Consistent marginals for the spin-3/2 XXZ chain with single-ion anisotropy and a field along x

Each site n ∈ ℤ has a spin Sₙ of length 3/2 (ħ = 1), and

H = Σₙ [SˣₙSˣₙ₊₁ + SʸₙSʸₙ₊₁ + 2 SᶻₙSᶻₙ₊₁ − (Sᶻₙ)² − 1.5 Sˣₙ].

Bound the ground-state energy per site, e, by requiring a cluster's density matrix to look translation invariant.

Gaps and percentages come from the printed, rounded numbers, unless stated otherwise.

On S₁S₂S₃, sharing each term equally among its copies gives

K = (1/2) (Sˣ₁Sˣ₂ + Sʸ₁Sʸ₂ + Sˣ₂Sˣ₃ + Sʸ₂Sʸ₃) + Sᶻ₁Sᶻ₂ + Sᶻ₂Sᶻ₃ − (1/3) [(Sᶻ₁)² + (Sᶻ₂)² + (Sᶻ₃)²] − (1/2) (Sˣ₁ + Sˣ₂ + Sˣ₃),

whose translates add up to H. The lowest of the 64 levels of K is −7.16783. So e ≥ −7.1679 (bounds are verified and rounded outwards). Averaged over translations, the true state has the same reduced density matrix (marginal) on S₁S₂ and S₂S₃, and minimizing ⟨K⟩ under that condition raises the bound to −7.0643. To see what matters, each row below requires one more operator to have the same mean on all its copies in the cluster. Each was picked for its gain and simplicity, from up to 13 tried at that step. Any last rows that gained almost nothing are left out.

operator | copies' means in the previous optimal density matrix | e ≥ | part of the full gain so far | lost if only this row is dropped (from unrounded values)
Sˣₙ | 0.34, 0.03, 0.34 | −7.1328 | 34% | 41%
(Sᶻₙ)² | 2.176, 2.127, 2.176 | −7.0685 | 96% | 61%
(Sˣₙ)² | 0.759, 0.800, 0.759 | −7.0677 | 97% | 0.8%
Sˣₙ(Sᶻₙ₊₁)² | 0.474, 0.463 | −7.0671 | 97% | 0.6%

The multipliers of these conditions add terms that cancel between translates. Rounded, they give the certificate

K′ = 0.5 (Sˣ₁Sˣ₂ + Sʸ₁Sʸ₂) + 0.5 (Sˣ₂Sˣ₃ + Sʸ₂Sʸ₃) + Sᶻ₁Sᶻ₂ + Sᶻ₂Sᶻ₃ + 0.66 (Sᶻ₁)² − 2.32 (Sᶻ₂)² + 0.66 (Sᶻ₃)² − 0.38 Sˣ₁ − Sˣ₂ − 0.12 Sˣ₃ − 0.02 (Sˣ₁)² + 0.04 (Sˣ₂)² − 0.02 (Sˣ₃)² + 0.11 Sˣ₁(Sᶻ₂)² − 0.11 Sˣ₂(Sᶻ₃)².

The lowest of the 64 levels of K′ is −7.0693. So e ≥ −7.0693. The last row's −7.0671 uses the multipliers before rounding, and the full −7.0643 uses all the conditions, in separate certificates.

Matrix-product states of bond dimension χ give e ≤ −7.0568 (χ = 2), −7.0589 (χ = 4) and −7.0590 (χ = 8 to 32). The best product state found has −6.9034, so the correlation energy is about 0.1556. The table's three lower bounds impose no condition, equal means for the terms of H, and equal marginals. The gap from the third to −7.0590 is given relative to the correlation energy.

cluster | states | no condition | terms of H | marginals | gap | time
S₁S₂ | 16 | −7.330 | −7.330 | −7.330 | 174% | 0.4 s
S₁S₂S₃ | 64 | −7.1679 | −7.0685 | −7.0643 | 3.4% | 0.07 s
S₁…S₄ | 256 | −7.127 | −7.0622 | −7.0616 | 1.7% | 4 s

Hence −7.0616 ≤ e ≤ −7.0590. The lower bound comes from the marginals on S₁…S₄, by a separate certificate that is not printed. On S₁…S₄, operators outside H close 19% of the gap left at −7.0622.

uncertified mean | optimum on 3 spins | on 4 | trial state
SˣₙSˣₙ₊₁ + SʸₙSʸₙ₊₁ | −0.310 | −0.297 | −0.286
SᶻₙSᶻₙ₊₁ | −2.146 | −2.149 | −2.152
(Sᶻₙ)² | 2.174 | 2.177 | 2.179
Sˣₙ | 0.192 | 0.193 | 0.193
(Sˣₙ)² | 0.788 | 0.797 | 0.797
Sˣₙ(Sᶻₙ₊₁)² | 0.455 | 0.463 | 0.462

The optimum has entropy 0.46 bits on S₁S₂S₃ but 1.18 on S₁S₂, a drop that no translation-invariant state can have. On S₁…S₄ the drop is 1.2 bits.

With coefficient g on O = Sˣₙ, equal marginals within S₁S₂S₃ and freshly optimized trial states with χ ≤ 16 give:

g | e ≥ | e ≤ | product state | gap | ⟨O⟩ at the optimum | in the trial state
−0.375 | −6.9280 | −6.9232 | −6.7596 | 2.9% | 0.049 | 0.048
−0.75 | −6.9554 | −6.9503 | −6.7884 | 3.2% | 0.098 | 0.097
−1.5 | −7.0643 | −7.0590 | −6.9034 | 3.4% | 0.192 | 0.193
−2.25 | −7.2464 | −7.2403 | −7.0953 | 4.2% | 0.294 | 0.290
−3 | −7.506 | −7.494 | −7.364 | 9.2% | 0.393 | 0.388